Ising triangular-lattice fragment of five spins with a mode that reaches two spins

With Pauli matrices X, Y, Z, and no cut-off on the quanta, whose energy is the unit,
H = h + a†a + gV(a + a†), g = 1,
h = 0.5(X₁ + X₂ + X₃ + X₄ + X₅) + 0.25(Z₁Z₂ + Z₂Z₃ + Z₂Z₄ + Z₂Z₅ + Z₃Z₄ + Z₄Z₅),
V = Z₁ + Z₄.
Enclose the lowest energy E.

Bounds are rounded outwards (lower ones down, upper ones up). Gaps come from the printed numbers.

h has the lowest level −2.655. With |A|² = A†A, dropping |a + gV|² leaves h − V² ≥ −5.957, where
V² = 2 + 2Z₁Z₄.
The bound ignores the commutators
C = [h, V] = −i(Y₁ + Y₄),
D = [V, C] = −2(X₁ + X₄),
C†C = 2 + 2Y₁Y₄.

Eigenstates have ⟨[H, Va]⟩ = ⟨(C − V)a − gV²⟩ = 0. Adding cg times this and its adjoint turns the square into |a + g(1 − c)V − gcC|², and leaves h − g²[(1 + c²)V² − c(1 − c)D + c²C†C]. Its lowest level, a lower bound on E for any c, is at least −5.917 at c = 0.03, −5.899 at 0.05, −5.883 at 0.1, −5.928 at 0.15 and −6.058 at 0.2 (near the best of eleven values tried, 8 ms in all). For c = 0.1 the operator is
h − 1.01V² + 0.09D − 0.01C†C = −2.04 + 0.32(X₁ + X₄) + 0.5(X₂ + X₃ + X₅) + 0.25(Z₁Z₂ + Z₂Z₃ + Z₂Z₄ + Z₂Z₅ + Z₃Z₄ + Z₄Z₅) − 0.02Y₁Y₄ − 2.02Z₁Z₄.

The adiabatic bound works with the coordinate q = (a + a†)/2 instead. The zero-point energy of an oscillator of frequency κ gives a†a ≥ (1 − κ²)q² − (1 − κ)/2, and what is left can be minimized at each q. The lowest level of h + 2qV is concave in q, so it lies above its chords, and its slope is at most 4 in size. At q = 0, ±0.4, …, ±2.4 it is at least −2.655, −3.607, −5.094, −6.65, −8.227, −9.813, −11.404. With κ = 0.05 the worst piece is −1.883 − 3.965q + 0.9975q² − 0.475, at q ≈ 1.987, so E ≥ −6.299. A finer and wider grid gives −6.298 at κ = 0.05, and a coherent state at q = 2 gives E ≤ −5.812.

Ritz gives −3.611 with 1 quantum, −4.348 with 2, −5.216 with 4, −5.758 with 8 and −5.8166049 with 16. From below, E ≥ x if every 32×32 pivot Fₙ = h + n − x − (n + 1)g²VFₙ₊₁⁻¹V is positive, where a completed square shows Fₙ ≥ n/2 for large n. With that and Ritz at 34 quanta, E is in [−5.8166148, −5.8166147] (60 ms). Relative to the shift from h's level (≈ 3.16) the gaps are 4.4% (square), 2.1% (commutator) and 15% (adiabatic).

uncertified means | h | V² | D | C†C
lowest level at c = 0 | −2.14 | 3.82 | 1.58 | 0.54
at c = 0.1 | −2.01 | 3.92 | 1.04 | 0.52
Ritz state, with ⟨a†a⟩ ≈ 3.9 | −1.88 | 3.97 | 0.51 | 2.00

As g varies, with the lower bounds on the left:
g | square | commutator (c) | adiabatic (κ) | E | coherent state
0.25 | −2.792 | −2.764 (0.25) | −2.814 (0.7) | [−2.731, −2.730] | −2.654
0.5 | −3.294 | −3.207 (0.2) | −3.403 (0.25) | [−3.087, −3.086] | −2.973
0.75 | −4.332 | −4.234 (0.15) | −4.579 (0.1) | [−4.124, −4.123] | −4.105
1 | −5.957 | −5.883 (0.1) | −6.298 (0.05) | [−5.817, −5.816] | −5.812
1.5 | −10.849 | −10.810 (0.05) | −11.278 (0.05) | [−10.781, −10.780] | −10.780
2 | −17.808 | −17.785 (0.03) | −18.269 (0) | [−17.769, −17.768] | −17.768